An exciton in a polarizable monolayer

The Rytova–Keldysh attraction with screening length r₀ = 5 is v = ∫₀^∞ e^(−t) dt/√(r² + 25t²). In excitonic units the relative motion in the continuum plane has H = −½∇² + V, with V = −v. Enclose E, the lowest level with angular momentum m = 1.

Bounds are rounded outwards (lower ones down, upper ones up), and coefficients so as to lower each tangent and raise the parabola. Gaps and percentages come from the printed numbers.

On radial functions, with measure r dr, H = −½(d²/dr² + (1/r)d/dr) + 0.5/r² + V. Near 0, v ≈ 0.2 ln(5.615/r) + 0.04r, and far out v ≈ 1/r − 25/r³. Since V ≥ −1/r, the Coulomb level with no nodes, n = 3/2, gives E ≥ −1²/(2·1.5²) = −2/9. V is convex in 1/r, so it lies above its tangent at r = 4.5, −0.0497 − 0.5081/r. Hence E ≥ −0.0497 − 0.5081²/(2·1.5²) ≥ −0.1071. V is concave in r², so it lies below the parabola −0.1735 + 0.001167r² that touches at r = 6.4. Its frequency is ω = √0.002334, so E ≤ −0.1735 + 2ω ≤ −0.0768.

The positive function ψ = r (r + 2.4)^(0.912) exp(−0.442r) has
  Hψ/ψ = V − 0.097682 + 0.093/r + 0.973104/(r + 2.4) + 0.040128/(r + 2.4)².
Interval arithmetic shows that this exceeds −0.0982 everywhere, so by Barta's theorem E does too.
Some values, each from the unrounded v:
r | r·v | V | tangent | parabola | Hψ/ψ
0.2 | 0.135 | −0.675 | −2.59 | −0.173 | 0.0729
0.6 | 0.281 | −0.469 | −0.897 | −0.173 | −0.0827
1 | 0.379 | −0.379 | −0.558 | −0.172 | −0.0945
3 | 0.637 | −0.212 | −0.219 | −0.163 | −0.0973
4 | 0.705 | −0.176 | −0.177 | −0.155 | −0.0976
6 | 0.793 | −0.132 | −0.134 | −0.131 | −0.0979
9 | 0.865 | −0.0961 | −0.106 | −0.0790 | −0.0978
10 | 0.881 | −0.0881 | −0.101 | −0.0568 | −0.0978
30 | 0.977 | −0.0326 | −0.0666 | 0.877 | −0.0971

Temple's E ≥ ⟨H⟩ − variance/(ρ − ⟨H⟩) needs a floor ρ under all but one level of m = 1. The tangent at r = 9, with n = 5/2, gives −0.0175 − 0.7082²/(2·2.5²) ≥ −0.0577. That is used as ρ. The trial φ = r (1 + 0.45r)exp(−0.45r) has Hφ = r (0.405 − 0.0455625r)exp(−0.45r) + Vφ, so ⟨H⟩ ≈ 0.05063 − 0.14822 = −0.09759, the first term being kinetic, with variance 1.59e-5. Subtracting 1.59e-5/0.0399 gives E ≥ −0.09799.

Lehmann's and Ritz's bounds from r (1 + αr)exp(−αr), with a geometric sequence of α chosen afresh in each row. The moments (uncertified) are Ritz's, and the variance is that of the mixture with the highest Temple bound. Gaps are relative to the binding at the best upper bound.
functions | first α | ratio | ⟨r⟩ | ⟨v⟩ | variance | lower | upper | gap/binding | seconds, given the α
1 | 0.45 | – | 6.00 | 0.148 | 1.6e-5 | −0.09799 | −0.09759 | 0.0041 | 0.009
2 | 0.46 | 3 | 5.86 | 0.151 | 1.3e-6 | −0.097637 | −0.097604 | 3.4e-4 | 0.01
3 | 0.46 | 1.5 | 5.92 | 0.150 | 8.2e-7 | −0.097638 | −0.097618 | 2.0e-4 | 0.01
5 | 0.3 | 1.5 | 5.94 | 0.150 | 1.6e-7 | −0.0976261 | −0.0976222 | 4.0e-5 | 0.02
8 | 0.3 | 1.5 | 5.94 | 0.150 | 1.3e-9 | −0.097622284 | −0.097622251 | 3.4e-7 | 0.03

So −0.097622284 ≤ E ≤ −0.097622251. Half of the variance comes from r < 0.95 with one function, and from r < 0.23 with 8. Relative to the binding energy, the earlier lower bounds fall short of the best upper one by 128% (Coulomb), 9.7% (tangent) and 0.59% (Barta). With reduced mass 0.2 and mean permittivity 2, the units are 0.529 nm and 1360 meV, and the binding is about 133 meV.

Varying r₀:
r₀ | tangent | parabola | lower | upper
1.75 | −0.1615 | −0.105 | −0.148006 | −0.148004
3.5 | −0.1255 | −0.0873 | −0.114396 | −0.114394
5 | −0.1071 | −0.0768 | −0.097623 | −0.097622
7 | −0.0908 | −0.0669 | −0.082828 | −0.082827
14 | −0.0619 | −0.0479 | −0.056708 | −0.056706